19 free fermions in a floor plan of twelve rectangles

· · A · ·
· B C · ·
D E F G ·
H I J K L

The lettered columns are 1, 2, 2, 1 and 3 wide, and the rows, from the top, 2, 3, 1 and 1 high. Spinless fermions fill the lowest 19 levels λₙ of the continuum −∇² in their union, which has hard walls. Bound each level and the total energy. What would spin change?

Bounds are rounded outwards (lower ones down, upper ones up). Gaps and percentages come from the printed bounds.

With area 31, the Li–Yau bound on the sum is 2π×19²/31 ≥ 73.16. Cutting the region into rectangles, and freeing each side that isn't entirely wall, lowers every level. A rectangle's levels are π² times the sum of (half-waves/length)² along x and y:

piece | size | hard on | levels/π²
A | 2×2 | left, right, top | (1/2)² + (1/4)² = 5/16; (1/2)² + (3/4)² = 13/16; too high: 1 + (1/4)² = 17/16
BC | 4×3 | left, right | (1/4)² + 0 = 1/16; (1/4)² + (1/3)² = 25/144; (1/2)² + 0 = 1/4; (1/2)² + (1/3)² = 13/36; (1/4)² + (2/3)² = 73/144; (3/4)² + 0 = 9/16; (3/4)² + (1/3)² = 97/144; (1/2)² + (2/3)² = 25/36; too high: 1 + 0 = 1
DEFGHIJK | 6×2 | left, bottom | (1/12)² + (1/4)² = 5/72; (1/4)² + (1/4)² = 1/8; (5/12)² + (1/4)² = 17/72; (7/12)² + (1/4)² = 29/72; (1/12)² + (3/4)² = 41/72; (1/4)² + (3/4)² = 5/8; (3/4)² + (1/4)² = 5/8; (5/12)² + (3/4)² = 53/72; (7/12)² + (3/4)² = 65/72; (11/12)² + (1/4)² = 65/72; too high: (3/4)² + (3/4)² = 9/8
L | 3×1 | right, bottom, top | too high: (1/6)² + 1 = 37/36

Hard partitions raise every level:

piece | size | levels/π²
A | 2×2 | (1/2)² + (1/2)² = 1/2; (1/2)² + 1 = 5/4; 1 + (1/2)² = 5/4; too high: 1 + 1 = 2
BCEFIJ | 4×5 | (1/4)² + (1/5)² = 41/400; (1/4)² + (2/5)² = 89/400; (1/2)² + (1/5)² = 29/100; (1/2)² + (2/5)² = 41/100; (1/4)² + (3/5)² = 169/400; (3/4)² + (1/5)² = 241/400; (1/2)² + (3/5)² = 61/100; (1/4)² + (4/5)² = 281/400; (3/4)² + (2/5)² = 289/400; (1/2)² + (4/5)² = 89/100; (3/4)² + (3/5)² = 369/400; 1 + (1/5)² = 26/25; (1/4)² + 1 = 17/16; 1 + (2/5)² = 29/25; (3/4)² + (4/5)² = 481/400; (1/2)² + 1 = 5/4; too high: 1 + (3/5)² = 34/25
DH | 1×2 | 1 + (1/2)² = 5/4; too high: 1 + 1 = 2
G | 1×1 | too high: 1 + 1 = 2
KL | 4×1 | (1/4)² + 1 = 17/16; (1/2)² + 1 = 5/4; too high: (3/4)² + 1 = 25/16

Crouzeix–Raviart levels μₙ on triangles of diameter at most h give 1/λₙ ≤ 1/μₙ + (0.1893h)² (Liu). This proves λ₂₆ ≥ 13.5, which lets the Lehmann–Goerisch method turn 25 piecewise polynomial Ritz functions into lower bounds. Level by level, there are four lower bounds and two upper ones:

n | ≥ cut | ≥ enclosing 9×7 box | ≥ Liu | ≥ Lehmann | ≤ Ritz | ≤ partitioned
1 | 0.61 | 0.32 | 0.92 | 0.92889 | 0.92890 | 1.02
2 | 0.68 | 0.68 | 1.90 | 1.92045 | 1.92046 | 2.20
3 | 1.23 | 0.92 | 2.43 | 2.45415 | 2.45416 | 2.87
4 | 1.71 | 1.29 | 3.02 | 3.04402 | 3.04403 | 4.05
5 | 2.33 | 1.29 | 3.60 | 3.64018 | 3.64019 | 4.17
6 | 2.46 | 1.90 | 4.06 | 4.09795 | 4.09796 | 4.94
7 | 3.08 | 1.93 | 4.49 | 4.54052 | 4.54055 | 5.95
8 | 3.56 | 2.15 | 5.20 | 5.25845 | 5.25847 | 6.03
9 | 3.97 | 2.30 | 6.04 | 6.12057 | 6.12060 | 6.94
10 | 5.00 | 2.75 | 6.33 | 6.42190 | 6.42193 | 7.14
11 | 5.55 | 2.90 | 6.59 | 6.69509 | 6.69514 | 8.79
12 | 5.62 | 3.24 | 7.34 | 7.46702 | 7.46707 | 9.11
13 | 6.16 | 3.34 | 7.84 | 7.98518 | 7.98527 | 10.27
14 | 6.16 | 3.71 | 8.86 | 9.02267 | 9.02288 | 10.49
15 | 6.64 | 3.76 | 8.94 | 9.12858 | 9.12881 | 10.49
16 | 6.85 | 3.85 | 9.78 | 10.01729 | 10.01774 | 11.45
17 | 7.26 | 4.31 | 9.88 | 10.07906 | 10.07928 | 11.87
18 | 8.01 | 4.58 | 10.31 | 10.53933 | 10.53950 | 12.34
19 | 8.91 | 4.85 | 10.75 | 10.99739 | 10.99818 | 12.34

Below, bracketing sums the cut and partitioned columns, and the finer Liu row and the last row sum theirs. The other rows are separate runs. Rows with a polynomial degree use Lehmann–Goerisch and Ritz, on meshes that are plain or graded towards the re-entrant corners. Liu's totals are compared with the last upper bound.

method | size | total ≥ | total ≤ | gap/upper | time
bracketing | 4 and 5 pieces | 85 | 143 | 41% | –
Liu, h = 0.79 | 488 edges | 95.91 | – | 20% | 70 ms
Liu, h = 0.20 | 8144 edges | 118.2 | – | 1.8% | 1.4 s
degree 2 | 145 functions | no bound, as Ritz value 25 is 15.01 | 126.0 | – | 10 ms
degree 3 | 346 functions | 112.0 | 121.0 | 7.4% | 40 ms
degree 3, graded | 754 functions | 115.0 | 120.7 | 4.7% | 80 ms
degree 5, graded | 3326 functions | 120.3586 | 120.3612 | 0.0022% | 0.4 s

With spin ½, the 19 particles can share orbitals.

up, down | lower | upper | share of the polarized energy
18, 1 | 110.29 | 110.30 | 92%
17, 2 | 101.67 | 101.68 | 84%
16, 3 | 94.046 | 94.048 | 78%
15, 4 | 87.073 | 87.074 | 72%
14, 5 | 81.584 | 81.586 | 68%
13, 6 | 76.660 | 76.661 | 64%
12, 7 | 73.215 | 73.216 | 61%
11, 8 | 71.006 | 71.008 | 59%
10, 9 | 70.432 | 70.433 | 59%